Temple–Kato bounds from the top down for a linear rotor in an axial field

(a) A linear rotor has H = L² + V with V = 9 cos²θ + (1/4) cos³θ, in units of its rotational constant. E₀ < E₁ < … are its levels with L_z = 2. Starting from a crude lower bound on E₂, enclose E₁ and then E₀.
(b) As in (a), with V = 9 cos²θ + cos³θ.
(c) As in (a), with V = 9 cos²θ + 4 cos³θ.

Bounds are rounded outwards (lower ones down, upper ones up), and energy variances are rounded up. Gaps and percentages come from the rounded numbers as printed.

(a) Writing ψ = f(θ) sin²θ e^(2iϕ) turns H into −∇² + V on f, where ∇²f = f″ + 5f′ cot θ, with weight sin⁵θ, and V gains the constant 6. With c = cos θ ∈ [−1, 1] and the constant 6 included, V = c³/4 + 9c² + 6.

Without V, level n is n(n + 5). Since
  V − 6 = c³/4 + 9c² = c²(c/4 + 9) ≥ 0
min–max gives E₂ ≥ 14 + 6 = 20.

Write η for a state's mean energy and σ² for its variance. For χ = c − c²/3, (H − 15)χ = −c⁵/12 − 11c⁴/4 + 9c³ − 5c²/3 − 3c + 2/3. Averaging over the normalized measure, ⟨cⁿ⁺²⟩/⟨cⁿ⟩ = (n + 1)/(n + 7) and odd moments vanish, so ⟨c²⟩ = 1/7, ⟨c⁴⟩ = 1/21, ⟨c⁶⟩ = 5/231, ⟨c⁸⟩ = 5/429 and ⟨c¹⁰⟩ = 1/143. Then
  ‖χ‖² = ⟨c⁴/9 − 2c³/3 + c²⟩ = 1/189 + 1/7 = 4/27
  (χ, (H − 15)χ) = ⟨c⁷/36 + 5c⁶/6 − 23c⁵/4 + 86c⁴/9 − 2c³/3 − 29c²/9 + 2c/3⟩ = 25/1386 + 86/189 − 29/63 = 53/4158
  ‖(H − 15)χ‖² = ⟨c¹⁰/144 + 11c⁹/24 + 97c⁸/16 − 443c⁷/9 + 272c⁶/3 − 245c⁵/18 − 494c⁴/9 + 22c³ + 61c²/9 − 4c + 4/9⟩ = 1/20592 + 485/6864 + 1360/693 − 494/189 + 61/63 + 4/9 = 1730/2079
so η₁ = 15 + (53/4158)/(4/27) = 9293/616 and σ₁² = (1730/2079)/(4/27) − (53/616)² < 5.61. As (H − E₁)(H − 20) ≥ 0, E₁ ≥ 9293/616 − 5.61/(20 − 9293/616) > 13.9443.

Now E₁ ≥ 55/4 serves in Temple's inequality for the lowest level. For f = 1 − c²/2, (H − 7)f = −c⁵/8 − 9c⁴/2 + c³/4 + 5c²/2. With the same moments,
  ‖f‖² = ⟨c⁴/4 − c² + 1⟩ = 1/84 − 1/7 + 1 = 73/84
  (f, (H − 7)f) = ⟨c⁷/16 + 9c⁶/4 − c⁵/4 − 23c⁴/4 + c³/4 + 5c²/2⟩ = 15/308 − 23/84 + 5/14 = 61/462
  ‖(H − 7)f‖² = ⟨c¹⁰/64 + 9c⁹/8 + 323c⁸/16 − 23c⁷/8 − 359c⁶/16 + 5c⁵/4 + 25c⁴/4⟩ = 1/9152 + 1615/6864 − 1795/3696 + 25/84 = 9101/192192
so η = 7 + (61/462)/(73/84) = 5743/803 and σ² = (9101/192192)/(73/84) − (122/803)² < 0.0315. Thus E₀ ≥ 5743/803 − 0.0315/(55/4 − 5743/803) > 7.1471.

Since E₀ ≤ 5743/803, also (H − 5743/803)(H − E₁) ≥ 0, and χ gives Kato's E₁ ≤ 9293/616 + 5.61/(9293/616 − 5743/803) < 15.7932.

So 7.1471 ≤ E₀ ≤ 7.1520, a gap of 0.069% of the height above the bottom of the well. Numerically (uncertified) E₀ ≈ 7.15101. On the same scale the lower bound misses it by 0.055%, and the upper by 0.014%. The interval 13.9443 ≤ E₁ ≤ 15.7932, around the numerical 14.82752, is 24% of the numerical spacing.

(b) With c = cos θ ∈ [−1, 1] and the constant 6 included, V = c³ + 9c² + 6.

Without V, level n is n(n + 5). Since
  V − 6 = c³ + 9c² = c²(c + 9) ≥ 0
min–max gives E₂ ≥ 14 + 6 = 20.

For χ = c, (H − 15)χ = c⁴ + 9c³ − 3c. Averaging over the normalized measure, ⟨cⁿ⁺²⟩/⟨cⁿ⟩ = (n + 1)/(n + 7) and odd moments vanish, so ⟨c²⟩ = 1/7, ⟨c⁴⟩ = 1/21, ⟨c⁶⟩ = 5/231 and ⟨c⁸⟩ = 5/429. Then
  ‖χ‖² = ⟨c²⟩ = 1/7
  (χ, (H − 15)χ) = ⟨c⁵ + 9c⁴ − 3c²⟩ = 3/7 − 3/7 = 0
  ‖(H − 15)χ‖² = ⟨c⁸ + 18c⁷ + 81c⁶ − 6c⁵ − 54c⁴ + 9c²⟩ = 5/429 + 135/77 − 18/7 + 9/7 = 1439/3003
so η₁ = 15 and σ₁² = (1439/3003)/(1/7) = 1439/429. As (H − E₁)(H − 20) ≥ 0, E₁ ≥ 15 − (1439/429)/(20 − 15) = 30736/2145 > 14.3291.

Now E₁ ≥ 57/4 serves in Temple's inequality for the lowest level. For f = 1 − c²/2, (H − 7)f = −c⁵/2 − 9c⁴/2 + c³ + 5c²/2. With ⟨c¹⁰⟩ = 1/143 as well,
  ‖f‖² = ⟨c⁴/4 − c² + 1⟩ = 1/84 − 1/7 + 1 = 73/84
  (f, (H − 7)f) = ⟨c⁷/4 + 9c⁶/4 − c⁵ − 23c⁴/4 + c³ + 5c²/2⟩ = 15/308 − 23/84 + 5/14 = 61/462
  ‖(H − 7)f‖² = ⟨c¹⁰/4 + 9c⁹/2 + 77c⁸/4 − 23c⁷/2 − 43c⁶/2 + 5c⁵ + 25c⁴/4⟩ = 1/572 + 35/156 − 215/462 + 25/84 = 701/12012
so η = 7 + (61/462)/(73/84) = 5743/803 and σ² = (701/12012)/(73/84) − (122/803)² < 0.0441. Thus E₀ ≥ 5743/803 − 0.0441/(57/4 − 5743/803) > 7.1457.

Since E₀ ≤ 5743/803, also (H − 5743/803)(H − E₁) ≥ 0, and χ gives Kato's E₁ ≤ 15 + (1439/429)/(15 − 5743/803) < 15.4275.

So 7.1457 ≤ E₀ ≤ 7.1520, a gap of 0.088% of the height above the bottom of the well. Numerically (uncertified) E₀ ≈ 7.14968. On the same scale the lower bound misses it by 0.056%, and the upper by 0.032%. The interval 14.3291 ≤ E₁ ≤ 15.4275, around the numerical 14.82363, is 14% of the numerical spacing.

(c) With c = cos θ ∈ [−1, 1] and the constant 6 included, V = 4c³ + 9c² + 6.

Without V, level n is n(n + 5). Since
  V − 6 = 4c³ + 9c² = c²(4c + 9) ≥ 0
min–max gives E₂ ≥ 14 + 6 = 20.

For χ = c, (H − 15)χ = 4c⁴ + 9c³ − 3c. Averaging over the normalized measure, ⟨cⁿ⁺²⟩/⟨cⁿ⟩ = (n + 1)/(n + 7) and odd moments vanish, so ⟨c²⟩ = 1/7, ⟨c⁴⟩ = 1/21, ⟨c⁶⟩ = 5/231 and ⟨c⁸⟩ = 5/429. Then
  ‖χ‖² = ⟨c²⟩ = 1/7
  (χ, (H − 15)χ) = ⟨4c⁵ + 9c⁴ − 3c²⟩ = 3/7 − 3/7 = 0
  ‖(H − 15)χ‖² = ⟨16c⁸ + 72c⁷ + 81c⁶ − 24c⁵ − 54c⁴ + 9c²⟩ = 80/429 + 135/77 − 18/7 + 9/7 = 1964/3003
so η₁ = 15 and σ₁² = (1964/3003)/(1/7) = 1964/429. As (H − E₁)(H − 20) ≥ 0, E₁ ≥ 15 − (1964/429)/(20 − 15) = 30211/2145 > 14.0843.

Now E₁ ≥ 14 serves in Temple's inequality for the lowest level. For f = 1 − c/6 − c²/2, (H − 7)f = −2c⁵ − 31c⁴/6 + 5c³/2 + 5c²/2 − 5c/6. With ⟨c¹⁰⟩ = 1/143 as well,
  ‖f‖² = ⟨c⁴/4 + c³/6 − 35c²/36 − c/3 + 1⟩ = 1/84 − 5/36 + 1 = 55/63
  (f, (H − 7)f) = ⟨c⁷ + 35c⁶/12 − 43c⁵/18 − 41c⁴/6 + 5c³/2 + 95c²/36 − 5c/6⟩ = 25/396 − 41/126 + 95/252 = 53/462
  ‖(H − 7)f‖² = ⟨4c¹⁰ + 62c⁹/3 + 601c⁸/36 − 215c⁷/6 − 65c⁶/4 + 190c⁵/9 + 25c⁴/12 − 25c³/6 + 25c²/36⟩ = 4/143 + 3005/15444 − 325/924 + 25/252 + 25/252 = 1871/27027
so η = 7 + (53/462)/(55/63) = 8629/1210 and σ² = (1871/27027)/(55/63) − (159/1210)² < 0.0621. Thus E₀ ≥ 8629/1210 − 0.0621/(14 − 8629/1210) > 7.1223.

Since E₀ ≤ 8629/1210, also (H − 8629/1210)(H − E₁) ≥ 0, and χ gives Kato's E₁ ≤ 15 + (1964/429)/(15 − 8629/1210) < 15.5819.

So 7.1223 ≤ E₀ ≤ 7.1315, a gap of 0.13% of the height above the bottom of the well. Numerically (uncertified) E₀ ≈ 7.12827. On the same scale the lower bound misses it by 0.084%, and the upper by 0.045%. The interval 14.0843 ≤ E₁ ≤ 15.5819, around the numerical 14.76151, is 20% of the numerical spacing.